An acceptor in a spherical valence band

The Luttinger parameters are γ₁ = 1 and γ₂ = γ₃ = 0.2. With spin-3/2 matrices J, in effective atomic units, H = 0.75p² − 0.2(p·J)² − 1/r. Enclose E, the lowest level with total angular momentum F = 5/2 and even parity, in the 3D continuum.

Bounds are rounded outwards (lower ones down, upper ones up). Gaps and percentages come from the printed numbers.

The bands' inverse masses are 0.6 and 1.4. The kinetic energy is ½p·Gp for a 12×12 matrix G, whose symmetric choice has eigenvalues 0.2 (×4), 1.2 (×6) and 2 (×2). The momenta commute, so 0.4iε_abc J_c can be added to G_ab for free, which makes them 0.6 (×10) and 3 (×2).

The kinetic energy is at least 0.3p², and the sector's lowest Coulomb level has n = 3, so E ≥ −1/(2·0.6·3²) ≥ −0.09260. From above, the trial function r² e^(−λr) with nℓ = 3d has ⟨H⟩ = (5/14)λ² − (1/3)λ, and λ = 0.47 gives E ≤ −0.07777.

To prove E ≥ ε, show that H − ε has no negative eigenvalue. For a share t of the kinetic energy, write H − ε = [t(p² + λ²)/2 − 1/r] + W. The bracket is diagonal in the Sturmians, which are Coulomb functions with the common exponent λ and ⟨1/r⟩ = 1. Its entries are tλn − 1, with n = radial nodes + ℓ + 1, so only the first few are negative. W is a sum of squares ‖Xψ‖². Projecting each Xψ on a few Sturmians can only lower it, and leaves a finite matrix (Bazley–Fox).

Take t = 0.59, λ = 0.55 and ε = −0.08924, so that W = ½p·(G − 0.59)p + 0.0000025. Drop the last term, which is positive. Let c₁ to c₈ be ψ's coefficients on (nℓ) = 3d, 4d, 5d, 5g, 6d, 6g, 7d, 7g. The bracket is nonnegative on all others, and on these it gives
  −0.0265c₁² + 0.298c₂² + 0.6225c₃² + 0.6225c₄² + 0.947c₅² + 0.947c₆² + 1.2715c₇² + 1.2715c₈².
Projected on n ≤ 6, the term in p·(G − t)p adds
  0.1017(c₁ + 0.3850c₂ − 0.06210c₃ + 2.890c₄ − 0.1217c₅ + 1.097c₆ − 0.06084c₇ + 0.4287c₈)²
  + 0.1128(c₂ + 0.4055c₃ − 0.1522c₄ − 0.3161c₅ + 2.849c₆ − 0.1580c₇ + 1.114c₈)²
  + 0.1037(c₃ − 0.3754c₄ + 0.02777c₅ − 0.01615c₆ − 0.3897c₇ + 2.746c₈)²
  + 0.08898(c₄ + 0.2913c₆ − 0.01061c₈)²
  + 0.006975(c₅ − (16√10/87)c₆ + (2/3)c₇ − (16√55/87)c₈)²
  + 0.09082(c₆ + (√22/11)c₈)²
  + 0.002750(c₇)²
  + 0.07378(c₈)².
The sum has the diagonal 0.0752, 0.426, 0.745, 1.58, 0.967, 2.09, 1.30, 2.32. Eliminating c₈ down to c₁ gives the pivots 2.32, 1.29, 2.00, 0.960, 1.53, 0.692, 0.358, 0.018. With no negative pivots, E ≥ −0.08924.

Now every square is projected on n ≤ N + 1. The upper bound is Rayleigh–Ritz's on n ≤ N, with its own λ, and both are checked in interval arithmetic.
N | functions | λ | t | lower | upper | gap/binding | seconds, given λ
3 | 1 | 0.55 | 0.573 | −0.08673 | −0.0776 | 0.11 | 0.1
4 | 2 | 0.5 | 0.598 | −0.08637 | −0.0777 | 0.10 | 0.1
5 | 4 | 0.5 | 0.598 | −0.086210 | −0.08602 | 0.0022 | 0.2
7 | 8 | 0.5 | 0.598 | −0.086157 | −0.0861370 | 2.3e-4 | 0.2
9 | 12 | 0.8 | 0.26 | −0.0861483 | −0.0861446 | 4.3e-5 | 0.2
12 | 18 | 0.8 | 0.26 | −0.08614708 | −0.08614670 | 4.4e-6 | 0.2
16 | 26 | 1 | 0.17 | −0.086146826 | −0.086146804 | 2.6e-7 | 0.1
The binding energy obeys 0.086146804 ≤ −E ≤ 0.086146826, and relative gaps use its lower end. The earlier lower bounds fall short of the best upper one by 7.5% (heaviest mass) and 3.6% (the worked projection).

The best Ritz function's moments (uncertified), with the first trial's in brackets, are ⟨1/r⟩ ≈ 0.172 (0.157), ⟨r⟩ ≈ 6.81 (7.45) and ⟨p²⟩ ≈ 0.279 (0.221). The weights of ℓ = 2 and 4 are 0.9512 and 0.0488.

Other levels, bounded the same way:
sector | level | lower | upper | level − E ≥ | ≤
F = 3/2, even | 1 | −0.585421 | −0.585404 | −0.499275 | −0.499257
F = 3/2, odd | 1 | −0.196923 | −0.196917 | −0.110777 | −0.110770
F = 5/2, odd | 1 | −0.140356 | −0.140349 | −0.054210 | −0.054202

Varying a factor on γ₂ and γ₃:
factor | binding at least | at most
0.3 | 0.061318 | 0.061322
0.6 | 0.069486 | 0.069487
0.9 | 0.081149 | 0.081150
1 | 0.086146 | 0.086147